An electron in a 60° sector with a harmonic potential: hypervirial bounds

In effective atomic units, H = −½∇² + 0.0002r² acts in the 2D continuum region r < 12, 0 < φ < π/3, with ψ = 0 at r = 12 and ψ = 0 on the flat part of the boundary. Use moments of the density to locate E, the second level with the angular factor sin 3φ, and its force on the wall at r = R = 12, meaning −∂E/∂R at fixed potential. Levels are counted within that sector.

Bounds, including intermediate ones, are rounded outwards (lower ones down, upper ones up). Gaps come from the printed numbers.

With r = 12x and e = 288E, u = √r × (radial function) obeys −u″ + Qu = eu, where Q = (35/4)/x² + (5184/625)x². Let ∫u² dx = 1 and w = u′(1)². For g(0) = 0, the commutator with g∂ + ∂g gives ⟨Dg⟩ = g(1)w, where Dg = ½g‴ + 2(e − Q)g′ − Q′g. So
  g = x: w = 2e − (20736/625)⟨x²⟩
  g = x²: w = 4e⟨x⟩ − (35/2)⟨1/x⟩ − (31104/625)⟨x³⟩
  g = x³: w = 6e⟨x²⟩ − 32 − (41472/625)⟨x⁴⟩
  g = x⁴: w = 8e⟨x³⟩ − (81/2)⟨x⟩ − (10368/125)⟨x⁵⟩
  g = x⁵: w = 10e⟨x⁴⟩ − 40⟨x²⟩ − (62208/625)⟨x⁶⟩
  g = x⁶: w = 12e⟨x⁵⟩ − (55/2)⟨x³⟩ − (72576/625)⟨x⁷⟩
  g = x⁷: w = 14e⟨x⁶⟩ − (82944/625)⟨x⁸⟩
  g = x⁸: w = 16e⟨x⁷⟩ + (91/2)⟨x⁵⟩ − (93312/625)⟨x⁹⟩
If Dg > 0 inside and g(1) ≤ 0, the two sides have opposite signs, so no level has that e. Dg is linear in e, so checking two energies excludes all between. The windows below are placed knowing the levels, from local-energy bounds.

g = 4x − 57x² + 348x³ − 1139x⁴ + 2104x⁵ − 2182x⁶ + 1182x⁷ − 260x⁸ has g(1) = 0 and
  x·Dg = e(8x − 228x² + 2088x³ − 9112x⁴ + 21040x⁵ − 26184x⁶ + 16548x⁷ − 4160x⁸) + 1995/2 − 11136x + (92259/2)x² − (52682944/625)x³ + (39276053/625)x⁴ − (14432256/625)x⁵ + (10330402/125)x⁶ − (130885632/625)x⁷ + (158360832/625)x⁸ − (98039808/625)x⁹ + (4852224/125)x¹⁰.
At e = 58 that is 1995/2 − 10672x + (65811/2)x² + (23007056/625)x³ − (291033947/625)x⁴ + (748267744/625)x⁵ − (179503598/125)x⁶ + (468979368/625)x⁷ + (7560832/625)x⁸ − (98039808/625)x⁹ + (4852224/125)x¹⁰, which stays above 1.4 on 0 < x < 1, coming closest near x = 0.55.
At e = 69 that is 1995/2 − 10584x + (60795/2)x² + (37362056/625)x³ − (353678947/625)x⁴ + (892917744/625)x⁵ − (215506598/125)x⁶ + (582746868/625)x⁷ − (21039168/625)x⁸ − (98039808/625)x⁹ + (4852224/125)x¹⁰, which stays above 1 on 0 < x < 1, coming closest near x = 0.48.
This excludes 58 ≤ e ≤ 69.

g = 11x − 151x² + 865x³ − 2498x⁴ + 3314x⁵ − 5888x⁷ + 7660x⁸ − 4185x⁹ + 872x¹⁰ has g(1) = 0 and
  x·Dg = e(22x − 604x² + 5190x³ − 19984x⁴ + 33140x⁵ − 82432x⁷ + 122560x⁸ − 75330x⁹ + 17440x¹⁰) + 5285/2 − 27680x + 101169x² − (83078096/625)x³ + (4696704/625)x⁴ − (7174656/125)x⁵ + (69465514/125)x⁶ − (499107312/625)x⁷ + 176580x⁸ + (488374272/625)x⁹ − (142953984/125)x¹⁰ + (17356032/25)x¹¹ − (99449856/625)x¹².
At e = 74 that is 5285/2 − 26052x + 56473x² + (156959404/625)x³ − (919563296/625)x⁴ + (299370344/125)x⁵ + (69465514/125)x⁶ − (4311587312/625)x⁷ + 9246020x⁸ − (2995638228/625)x⁹ + (18366016/125)x¹⁰ + (17356032/25)x¹¹ − (99449856/625)x¹², which stays above 0.69 on 0 < x < 1, coming closest near x = 0.51.
At e = 78 that is 5285/2 − 25964x + 54057x² + (169934404/625)x³ − (969523296/625)x⁴ + (315940344/125)x⁵ + (69465514/125)x⁶ − (4517667312/625)x⁷ + 9736260x⁸ − (3183963228/625)x⁹ + (27086016/125)x¹⁰ + (17356032/25)x¹¹ − (99449856/625)x¹², which stays above 0.67 on 0 < x < 1, coming closest near x = 0.49.
This excludes 74 ≤ e ≤ 78.

Local-energy bounds show that the second level is the only one between e = 78 and 135, with the next Δ ≈ 73.9 higher. For each degree of g, linear programs extend chains of excluded windows inwards from those two values until the steps become small, each aimed part of the way to the known level and checked exactly. On what is left, any g with g(1) = 1 puts w between the extremes of Dg.
degree | new windows | e ≥ | e ≤ | gap/Δ | w ≥ | w ≤ | seconds
4 | 0 | 78 | 135 | 0.77 | – | – | 0.05
6 | 0 | 78 | 135 | 0.77 | – | – | 0.07
8 | 0 | 78 | 135 | 0.77 | – | – | 0.09
10 | 4 | 88 | 135 | 0.64 | – | – | 0.2
12 | 13 | 96 | 109 | 0.18 | 179 | 204 | 0.6
14 | 14 | 97.7 | 99.2 | 0.020 | 182.5 | 185.4 | 0.8
16 | 13 | 98.44 | 98.64 | 0.0027 | 183.94 | 184.34 | 1
The best of these give 0.34180 ≤ E ≤ 0.34250, and the force w/(2R³) = w/3456 lies between 0.05322 and 0.05334.

The eigenfunction has e ≈ 98.5, ⟨x⟩ ≈ 0.5891 and ⟨x²⟩ ≈ 0.3900 (uncertified), so the first relation reads w ≈ 197.0 − 12.9 ≈ 184.